Temple and Lehmann bounds for a sum of two powers in the d wave

In the continuum in three dimensions, H = −∇² + V(r) (ħ = 1, mass ½), with V(r) = r + 4√r. Bound the lowest level E with ℓ = 2, using N-term polynomials in r times r³ e^(−1.5r) or in r² times r³ e^(−0.35r²) as reduced radial functions. Errors are relative to the kinetic energy.

Bounds are rounded outwards (lower ones down, upper ones up), and Temple's parameter ρ is rounded down. Errors and the gap come from the printed numbers.

Temple's bound, E ≥ ⟨H⟩ − σ²/(ρ − ⟨H⟩) with σ² = ⟨H²⟩ − ⟨H⟩², follows from (H − E)(H − ρ) ≥ 0. It needs a ρ above ⟨H⟩ and no higher than the rest of this sector's spectrum. Interval arithmetic shows V + 6/r² ≥ 17.3925 + 0.27203904/sinh²(0.24r) − 11.764224 sech²(0.24r). That Pöschl–Teller potential, a constant plus α²s(s − 1)/sinh²(αr) − α²b(b + 1) sech²(αr) with α = 0.24, s = 2.73 and b = 13.8, adds −α²(b − s − 2n)² to that constant for n nodes. It therefore has its second level at 17.3925 − (0.24·9.07)² ≈ 12.654, so take ρ = 12.6. For reference, node counting gives 10.4072653 < E < 10.4072654, with a kinetic energy near 2.51. The tables give the N-term Ritz upper bound, that state's variance and Temple bound, and Lehmann's lower bound. Brackets give errors from the middle of the node count's interval.

For u = r³ e^(−1.5r), Hu/u = 9/r − 2.25 + 4√r + r. ⟨1/r⟩ = 1/2 = 0.5, ⟨√r⟩ = 1001√3 √π/2048 ≈ 1.50051275 and ⟨r⟩ = 7/3 ≈ 2.33333333, so ⟨H⟩ ≈ 10.5853843. The square is 81/r² − 40.5/r + 72/√r + 23.0625 − 18√r + 11.5r + 8r^(3/2) + r², so ⟨H²⟩ ≈ 24.300000 − 20.250000 + 49.863193 + 23.062500 − 27.009229 + 26.833333 + 30.010255 + 6.222222 ≈ 113.03227 and σ² ≈ 0.98191. Temple subtracts 0.98191/2.0146 ≈ 0.4874.
With u normalized and ru added, the matrices of 1, H and H² are S ≈ [[1, 2.33333], [2.33333, 6.22222]], H ≈ [[10.5854, 24.9773], [24.9773, 69.1812]] and G ≈ [[113.032, 269.263], [269.263, 779.564]]. From the unrounded entries, Ritz's equation is λ² − 23.7662λ + 139.425 ≈ 0. Lehmann's bound, the best Temple bound in the span, is the root below ρ of det(G − ρH − λ(H − ρS)), here λ² − 29.2741λ + 194.275 ≈ 0.
N | Ritz | its σ² | its Temple bound | Lehmann
1 | 10.586 (7.1%) | 0.982 | 10.09 (13%) | 10.09 (13%)
2 | 10.55 (5.7%) | 1.22 | 9.95 (18%) | 10.16 (9.9%)
3 | 10.455 (1.9%) | 0.318 | 10.30 (4.3%) | 10.380 (1.1%)
4 | 10.4118 (0.18%) | 0.0637 | 10.382 (1.0%) | 10.394 (0.53%)
6 | 10.4089 (0.065%) | 0.0257 | 10.397 (0.41%) | 10.4043 (0.12%)
8 | 10.407325 (0.0024%) | 0.00246 | 10.4062 (0.042%) | 10.40677 (0.020%)
At N = 8 (70 ms), the Ritz state's innermost 1% of probability carries 80% of σ², and its outermost 1% carries 4%.

For u = r³ e^(−0.35r²), Hu/u = 4.9 + 4√r + r − 0.49r². ⟨√r⟩ ≈ 1.45501, ⟨r⟩ = 16√70/(35√π) ≈ 2.15787 and ⟨r²⟩ = 5, so ⟨H⟩ ≈ 10.4279. The square is 24.01 + 39.2√r + 25.8r + 8r^(3/2) − 3.802r² − 3.92r^(5/2) − 0.98r³ + 0.2401r⁴, so ⟨H²⟩ ≈ 24.01000 + 57.03627 + 55.67314 + 26.06077 − 19.01000 − 30.55515 − 12.08409 + 7.71750 ≈ 108.8484 and σ² ≈ 0.1073. Temple subtracts 0.1073/2.172 ≈ 0.04940.
Adding r²u gives S ≈ [[1, 5], [5, 32.1429]], H ≈ [[10.4279, 52.2594], [52.2594, 353.396]] and G ≈ [[108.848, 547.072], [547.072, 3923.84]]. From the unrounded entries, Ritz's equation is λ² − 23.23785λ + 133.5789 ≈ 0. Lehmann's is λ² − 24.65948λ + 148.2168 ≈ 0.
N | Ritz | its σ² | its Temple bound | Lehmann
1 | 10.428 (0.83%) | 0.107 | 10.378 (1.2%) | 10.378 (1.2%)
2 | 10.4271 (0.79%) | 0.105 | 10.378 (1.2%) | 10.378 (1.2%)
3 | 10.4094 (0.085%) | 0.0206 | 10.3999 (0.29%) | 10.4022 (0.20%)
4 | 10.4084 (0.045%) | 0.0128 | 10.4025 (0.19%) | 10.4029 (0.17%)
6 | 10.407426 (0.0064%) | 0.00291 | 10.4060 (0.050%) | 10.4061 (0.046%)
8 | 10.407304 (0.0015%) | 0.000955 | 10.40686 (0.016%) | 10.40688 (0.015%)
At N = 8 (90 ms), the Ritz state's innermost 1% of probability carries 53% of σ², and its outermost 1% carries 10%. The node count's ρ = 12.7 would take Lehmann's bound to 10.40693 (0.013%).

With ρ = 12.6, the tables give at best 10.40688 ≤ E ≤ 10.407304, a gap of 0.017%.